Order of two Bloch levels at Γ in a tetragonal lattice with space group P4₂nm

A particle in the infinite continuum has H = −∇² + V, with

V = 1.5 C₁ − C₂ − 0.6 C₃ + 1.5 C₄
C₁ = cos x cos y
C₂ = cos x cos z + cos y cos z
C₃ = cos x sin z + cos y sin z
C₄ = sin x sin y cos z

The coordinates are the phases bᵢ·r of the cell's reciprocal basis, so ∇² = ∂x² + ∂y² + 1.5∂z², with energies in units of ħ²b₁²/2m. Reciprocal vectors G = (h, j, l) have integer entries, and |G|² = h² + j² + 1.5l².

At Bloch vector k = (0, 0, 0), sector A is odd under (x, y, z) → (−x + π, y + π, z + π) and (−y, −x, z). Sector B is even under (−y, −x, z), and odd under (−x + π, y + π, z + π). Bound their lowest levels, E_A and E_B, and Δ = E_B − E_A.

Bounds are rounded outwards (lower ones down, upper ones up), and each term in a sum's upper bound is rounded up. Percentages, and bounds on Δ for this V, come from the printed numbers.

Term by term V ≥ −(1.5×1 + 1×2 + 0.6×2 + 1.5×1) = −6.2, and subdividing the cell proves V ≥ v = −1.88.

Sector A has symmetrized waves of kinetic energy 1, 5, 5.5, …, of which five are needed.

function | kinetic energy t | mean square
f₁ = cos x − cos y | 1 | 1
f₂ = cos 2x cos y − cos x cos 2y | 5 | 1/2
f₃ = cos 2x cos z − cos 2y cos z | 5.5 | 1/2
f₄ = cos 2x sin z − cos 2y sin z | 5.5 | 1/2
f₅ = sin 2x sin y cos z − sin x sin 2y cos z | 6.5 | 1/4

C₁f₁ = −(1/2) f₁ + (1/2) f₂
C₂f₁ = (1/2) f₃
C₃f₁ = (1/2) f₄
C₄f₁ = (1/2) f₅
Vf₁ = −0.75 f₁ + 0.75 f₂ − 0.5 f₃ − 0.3 f₄ + 0.75 f₅

So f₁ has energy θ = 1 − 0.75 = 0.25, and squared couplings (after normalization) w₂ = 0.75²/2 = 0.28125, w₃ = 0.5²/2 = 0.125, w₄ = 0.3²/2 = 0.045 and w₅ = 0.75²/4 = 0.140625. Orthogonal to f₁, H ≥ t + v ≥ 5 − 1.88 = 3.12. By the Schur complement, any E below 3.12 with Σ w/(t + v − E) ≤ θ − E is a lower bound. At E = 0.07 the sum is 0.28125/3.05 + 0.17/3.55 + 0.140625/4.55 ≤ 0.093 + 0.048 + 0.031 = 0.172, and θ − E = 0.18, so E_A ≥ 0.07. Temple's inequality, with variance Σw = 0.591875 and the second level at least 3.12, gives 0.25 − 0.591875/2.87 ≥ 0.04. V averages −0.375 in f₂, so f₁ + u f₂ has energy (0.25 + 0.75 u + 2.3125 u²)/(1 + 0.5 u²), and u = −0.17 gives E_A ≤ 0.19.

Sector B starts at t = 1, 1.5, 1.5, …, of which nine are needed.

function | t | mean square
g₁ = cos x + cos y | 1 | 1
g₂ = cos z | 1.5 | 1/2
g₃ = sin z | 1.5 | 1/2
g₄ = cos x cos y cos z | 3.5 | 1/8
g₅ = cos x cos y sin z | 3.5 | 1/8
g₆ = cos 2x cos y + cos x cos 2y | 5 | 1/2
g₇ = cos 2x cos z + cos 2y cos z | 5.5 | 1/2
g₈ = cos 2x sin z + cos 2y sin z | 5.5 | 1/2
g₉ = sin 2x sin y cos z + sin x sin 2y cos z | 6.5 | 1/4

C₁g₁ = (1/2) g₁ + (1/2) g₆
C₂g₁ = g₂ + 2 g₄ + (1/2) g₇
C₃g₁ = g₃ + 2 g₅ + (1/2) g₈
C₄g₁ = (1/2) g₉
Vg₁ = 0.75 g₁ − g₂ − 0.6 g₃ − 2 g₄ − 1.2 g₅ + 0.75 g₆ − 0.5 g₇ − 0.3 g₈ + 0.75 g₉

Here θ = 1 + 0.75 = 1.75, and w₂ = 1²/2 = 0.5, w₃ = 0.6²/2 = 0.18, w₄ = 2²/8 = 0.5, w₅ = 1.2²/8 = 0.18, w₆ = 0.75²/2 = 0.28125, w₇ = 0.5²/2 = 0.125, w₈ = 0.3²/2 = 0.045 and w₉ = 0.75²/4 = 0.140625. E must stay below 1.5 − 1.88 = −0.38. At E = −0.72 the sum is 0.68/0.34 + 0.68/2.34 + 0.28125/3.84 + 0.17/4.34 + 0.140625/5.34 ≤ 2.000 + 0.291 + 0.074 + 0.040 + 0.027 = 2.432, and θ − E = 2.47, so E_B ≥ −0.72. Temple fails, as −0.38 ≤ θ. V averages 0 in g₂, so g₁ + u g₂ has energy (1.75 − u + 0.75 u²)/(1 + 0.5 u²), and u = 1.7 gives E_B ≤ 0.91.

So far −0.91 ≤ Δ ≤ 0.84, which leaves the order open. Now let P project on a sector's n functions of least kinetic energy, listed above or not. Ritz's upper bound ignores the rest. Schur's lower bound keeps the couplings to them, but lowers V to −1.88 among them. Aronszajn's lowers W = V + 1.88 ≥ 0 to WP(PWP)⁻¹PW, and also bounds the second level, which Temple's inequality needs.

sector | n | Ritz (upper) | Schur | Aronszajn | Temple | (upper − best lower)/splitting | time
A | 1 | 0.25 | 0.07 | 0.10 | 0.05 | 33% | 4 ms
A | 4 | 0.165 | 0.136 | 0.137 | 0.130 | 6.2% | 4 ms
A | 9 | 0.1443 | 0.1427 | 0.1428 | 0.1405 | 0.33% | 4 ms
A | 21 | 0.143058 | 0.143042 | 0.143042 | 0.142994 | 0.0036% | 5 ms
A | 50 | 0.14304433 | 0.14304424 | 0.14304424 | 0.14304371 | 2.0×10⁻⁵% | 9 ms
B | 1 | 1.75 | −0.72 | −0.44 | no bound | 487% | 5 ms
B | 3 | 0.80 | −0.14 | 0.03 | no bound | 171% | 5 ms
B | 7 | 0.662 | 0.563 | 0.571 | −0.337 | 20% | 5 ms
B | 16 | 0.5948 | 0.5924 | 0.5925 | 0.5544 | 0.51% | 6 ms
B | 37 | 0.59304 | 0.59291 | 0.59291 | 0.58939 | 0.029% | 8 ms
B | 82 | 0.59292851 | 0.59292833 | 0.59292833 | 0.59291914 | 4.0×10⁻⁵% | 18 ms

Hence 0.44988400 ≤ Δ ≤ 0.44988427, and A is lower. Among all the levels at this k (uncertified), E_A is band 2 and E_B is band 3.

First-order perturbation theory gives Δ = 1.5. Second order gives 0.25 − 0.28125/4 − 0.17/4.5 − 0.140625/5.5 ≈ 0.1163 for A, which is provably too low, by about 5.9% of |Δ|. For B it gives 1.75 − 0.68/0.5 − 0.68/2.5 − 0.28125/4 − 0.17/4.5 − 0.140625/5.5 ≈ −0.0157, which is provably too low, by about 135% of |Δ|.

With λV in place of V, the two unrounded second-order sums predict Δ ≈ 1.5 λ − 1.632 λ².

λ | predicted | certified Δ
−1 | −3.13 | [−2.24, −2.23]
0.25 | 0.273 | [0.266, 0.267]
0.5 | 0.342 | [0.374, 0.375]
1 | −0.132 | [0.449, 0.450]
2 | −3.53 | [0.460, 0.461]
4 | −20.1 | [0.344, 0.345]